Electron capture from hydrogen (n = 3) into F⁸⁺ (n = 19)

An electron in ℝ³ has H = −½Δ − 9/r_A − 1/r_B in atomic units, with A and B fixed R apart. In ξ = (r_A+r_B)/R and η = (r_B−r_A)/R, the level 19wπ of FH⁹⁺ has axial angular momentum m = 1, one node in ξ and 16 nodes in η, and 20xπ has one more in η (the names are those of the united atom). How close do their energies E come for 100 ≤ R ≤ 150?

Bounds are rounded outwards (lower ones down, upper ones up). Percentages and the tables' bounds on the gap come from the printed numbers.

A's n = 19 parabolic state with n₁ = 1, n₂ = 16 has E ≈ −0.1122 − 1/R − 95/(2R²) − 2206/R³, and B's n = 3 state with n₂ = 0 has E ≈ −1/18 − 9/R + 81/(2R²) + 81/R³. To order 1/R these uncertified curves meet at 8/(184/3249) = 141, and with all their terms at 126. Their combinations have 16 + 0 = 16 or 17 nodes in η.

With E = −2p²/R², 2r_Ar_B(H−E) is the sum of X = −∂(ξ²−1)∂ + 1/(ξ²−1) + p²(ξ²−1) − 10Rξ on ξ > 1 and Y = −∂(1−η²)∂ + 1/(1−η²) + p²(1−η²) − 8Rη on |η| < 1. Both levels use X's second eigenvalue α, with Y's 17th or 18th β. Those never coincide, so 19wπ and 20xπ can't cross. As α + β grows with p and vanishes at a level, the level is above a trial energy exactly when α + β > 0 there. On Laguerre and Legendre series, X and Y are diagonal plus a sum of squares. Dropping the squares beyond a cut gives exact floors under α and β, and zeroing the coefficients beyond it gives ceilings.
At R = 125.2921 and p = 31.32303, 19wπ has α ≤ −1086.1469 and β ≤ 1086.1462, so α + β ≤ −0.0007, and 20xπ has α ≥ −1086.147 and β ≥ 1086.148, so α + β ≥ 0.001. In Y, 981.1(1−η²) − 1002η crests at η = −0.51 with the value 1236.9, 150.8 above 19wπ's β ≈ 1086.1, so the electron has to tunnel from B to A.

At 125.2921, cuts at N Laguerre and L Legendre terms give:
N | L | 19wπ | 20xπ | apart by at least | time
5 | 42 | [−0.153, −0.124] | [−0.138, −0.121] | overlap | 30 ms
5 | 46 | [−0.1268, −0.1249] | [−0.1253, −0.1244] | overlap | 30 ms
5 | 50 | [−0.12526, −0.12499] | [−0.12513, −0.12498] | overlap | 40 ms
6 | 54 | [−0.1250044, −0.1250000] | [−0.1250016, −0.1249996] | overlap | 40 ms
7 | 54 | [−0.12500041, −0.12500021] | [−0.12499995, −0.12499975] | 0.00000026 | 40 ms
8 | 58 | [−0.125000240, −0.125000238] | [−0.124999792, −0.124999790] | 0.000000446 | 40 ms

From 100 to 150 the two trade places. The last column has each one's probability (uncertified) of being on B's side of the crest in Y's potential.
R | 19wπ | 20xπ | gap ≤ | on B
100 | [−0.142, −0.141] | [−0.132, −0.131] | 0.011 | 0.99, 0.01
125.29 | [−0.12500122, −0.12500121] | [−0.12500030, −0.12500029] | 9.3×10⁻⁷ | 0.94, 0.06
125.291 | [−0.12500072, −0.12500071] | [−0.12500010, −0.12500009] | 6.3×10⁻⁷ | 0.84, 0.16
125.2921 | [−0.1250002390, −0.1250002389] | [−0.1249997903, −0.1249997902] | 4.49×10⁻⁷ | 0.52, 0.48
125.293 | [−0.12499998, −0.12499997] | [−0.12499943, −0.12499942] | 5.6×10⁻⁷ | 0.21, 0.79
125.295 | [−0.1249996, −0.1249995] | [−0.1249985, −0.1249984] | 1.2×10⁻⁶ | 0.04, 0.96
150 | [−0.1220, −0.1219] | [−0.1139, −0.1138] | 0.0082 | <0.01, >0.99

A table says nothing between its rows, but the product RE falls as R grows, by the virial theorem. So on a stretch [x, y] the gap is at least (y × 20xπ's floor at y − x × 19wπ's ceiling at x)/y. For instance,
on [141.1, 150], (141.1×0.1228 − 150×0.1139)/150 ≥ 0.00161;
on [135.4, 141.1], (135.4×0.1235 − 141.1×0.1175)/141.1 ≥ 0.00101;
on [131.8, 135.4], (131.8×0.124 − 135.4×0.12)/135.4 ≥ 0.000703;
on [125.29213, 125.29231], (125.29213×0.12500022 − 125.29231×0.12499972)/125.29231 ≥ 3.20×10⁻⁷;
on [125.29195, 125.29213], (125.29195×0.12500029 − 125.29213×0.12499978)/125.29213 ≥ 3.30×10⁻⁷;
on [125.29176, 125.29195], (125.29176×0.12500036 − 125.29195×0.12499985)/125.29195 ≥ 3.20×10⁻⁷;
on [103, 111.5], (103×0.1395 − 111.5×0.1279)/111.5 ≥ 0.000965;
on [100, 103], (100×0.1419 − 103×0.1304)/103 ≥ 0.00736.
56 stretches prove a gap of at least 3.00×10⁻⁷, 74 stretches (3.7 s) prove 4.10×10⁻⁷, and 114 stretches (5.7 s) prove 4.40×10⁻⁷. So the least gap is in [4.40×10⁻⁷, 4.49×10⁻⁷], which fixes it to 2.0%; its top end is 0.00081% of hydrogen's n = 3 binding energy.

The slopes of the two series differ by 8/R² − 176/R³ − 6861/R⁴ = 0.000394 at R = 125. With that, Landau–Zener theory (no bound) gives even odds of capture in one passage at the radial speed π(4.49×10⁻⁷)²/(2 ln 2 × 0.000394) = 1.2×10⁻⁹.